The scattering parameter of the finite-range potential 1/√r in the d wave, bounded by its Born series

In the continuum in three dimensions, H = −∇² + g v(r) (ħ = 1, mass ½), with v(r) = 1/√r for r < 1 and v = 0 beyond. At zero energy and ℓ = 2 the radial function R approaches r² − a/r³. How tightly do N Born terms confine a at g = 400 and g = −13.8, and what changes with ℓ = 3?

Bounds are rounded outwards (lower ones down, upper ones up), as is the limit on the eigenvalues x, but coefficients in formulas go to the nearest. Percentages, except shares of μ, come from the printed numbers.

Expand R/r² = Σ(−g)ⁿfₙ from the free solution f₀ = 1. Later orders are bounded and solve −fₙ₊₁″ − 6fₙ₊₁′/r = v fₙ with fₙ₊₁′(1) = −5fₙ₊₁(1). Then a = m₀g − m₁g² + m₂g³ − …, with mₙ = fₙ₊₁(1).

v f₀ = 1/√r
f₁ = 2/15 − 4r^(3/2)/39
m₀ = 2/65 ≈ 0.03076923
v f₁ = 2/(15√r) − 4r/39
f₂ = 32/2925 − 8r^(3/2)/585 + r³/234
m₁ = 1/650 ≈ 0.001538462
v f₂ = 32/(2925√r) − 8r/585 + r^(5/2)/234
f₃ = 97/131625 − 128r^(3/2)/114075 + r³/1755 − 2r^(9/2)/20007
m₂ = 34/401375 ≈ 0.00008470881
v f₃ = 97/(131625√r) − 128r/114075 + r^(5/2)/1755 − 2r⁴/20007
f₄ = 22163/487670625 − 388r^(3/2)/5133375 + 16r³/342225 − 4r^(9/2)/300105 + r⁶/660231
m₃ = 106/22075625 ≈ 4.801676×10⁻⁶
m₄ = 789/2869831250, m₅ = 1587/100444093750, m₆ ≈ 9.092690×10⁻¹⁰

These are moments of a positive measure μ on the eigenvalues x of the Birman–Schwinger kernel K = √v (−∇²)⁻¹ √v, and a = ∫ g dμ/(1 + gx). Here Tr K = 2/15 ≈ 0.13333 and Tr K² = 4/975 ≈ 0.0041026, which exceeds each x², so 0 < x < 1/15.6. For g > −15.6, Jensen's inequality for dμ shows that (2g/65)/(1 + g/20) is below a for repulsion and above it for attraction. For x dμ it gives a ≤ 2g/65 − (g²/650)/(1 + 68g/1235). For (1 − 15.6x)dμ, whose mean is (m₁ − 15.6m₂)/(m₀ − 15.6m₁) = 67/2090, it gives a ≥ (2299g/169780)/(1 + 67g/2090) + (45g/2612)/(1 + 5g/78). With m₀m₂ − m₁² = 1/4174300, m₀m₃ − m₁m₂ = 1/57396625 and m₁m₃ − m₂² = 3/14176966375, the two-point Gauss rule sharpens the first formula to (2g/65 + g²/1430)/(1 + 4g/55 + 12g²/13585). Decimals are shown rounded, while these formulas, the Born sums and the bounds use unrounded ones. The tables use such rules for N moments, fixing nodes at the ends of the range as needed (Radau, Lobatto), and gaps are relative to a as found by direct integration.

At g = 400 the series diverges, its radius being below m₀/m₁ ≈ 20.00:
N | Born sum | lower | upper | gap
1 | 12.31 | 0.461 | 12.4 | 1540%
2 | −233.8 | 0.586 | 3.07 | 320%
3 | 5188 | 0.650 | 1.617 | 125%
4 | −117700 | 0.724 | 1.316 | 76%
5 | 2698000 | 0.732 | 0.881 | 19%
6 | −6.202×10⁷ | 0.763 | 0.863 | 13%
7 | 1.428×10⁹ | 0.764 | 0.790 | 3.4%
Direct integration (uncertified) gives 0.776, so the upper bound has 91% of the slack at N = 4. The hard sphere's a ≤ 1 beats the upper bound up to N = 4.

At g = −13.8 the sector has no bound state, since 13.8 < 15.6:
N | Born sum | lower | upper | gap
1 | −0.4246 | −3.68 | −0.42 | 183%
2 | −0.7176 | −2.97 | −1.36 | 90%
3 | −0.9402 | −2.40 | −1.64 | 43%
4 | −1.114 | −2.13 | −1.770 | 20%
5 | −1.252 | −1.847 | −1.7816 | 3.7%
6 | −1.361 | −1.794 | −1.783346 | 0.60%
7 | −1.448 | −1.78403 | −1.7834291 | 0.034%
Direct integration (uncertified) gives −1.7834366, so the four-term sum misses by 38% and the Gauss rule by 0.75%.

With ℓ = 3, R approaches r³ − a/r⁴, R/r³ = Σ(−g)ⁿfₙ, f₀ = 1 and −fₙ₊₁″ − 8fₙ₊₁′/r = v fₙ with fₙ₊₁′(1) = −7fₙ₊₁(1):
v f₀ = 1/√r
f₁ = 2/21 − 4r^(3/2)/51
m₀ = 2/119 ≈ 0.01680672
v f₁ = 2/(21√r) − 4r/51
f₂ = 40/7497 − 8r^(3/2)/1071 + 2r³/765
m₁ = 2/4165 ≈ 0.0004801921
v f₂ = 40/(7497√r) − 8r/1071 + 2r^(5/2)/765
f₃ = 556/2361555 − 160r^(3/2)/382347 + 4r³/16065 − 8r^(9/2)/158355
m₂ = 176/11399605 ≈ 0.00001543913
m₃ = 536/1037364055
Now Tr K = 2/21 ≈ 0.095238 and Tr K² = 4/2499 ≈ 0.0016006, so 0 < x < 1/24. For g > −24, (5566g/528745)/(1 + 625g/30107) + (8064g/1284095)/(1 + g/24) ≤ a ≤ 2g/119 − (2g²/4165)/(1 + 88g/2737). At g = 400 that is 0.594 ≤ a ≤ 1.180, around the integrated 0.701, a gap of 84% instead of 125%. The Gauss rule (2g/119 + 2g²/7735)/(1 + 4g/91 + 12g²/35581) gives a ≥ 0.662. Numerically, the largest x is 1/29.07 instead of 1/17.36, and its share of μ 74% instead of 81%.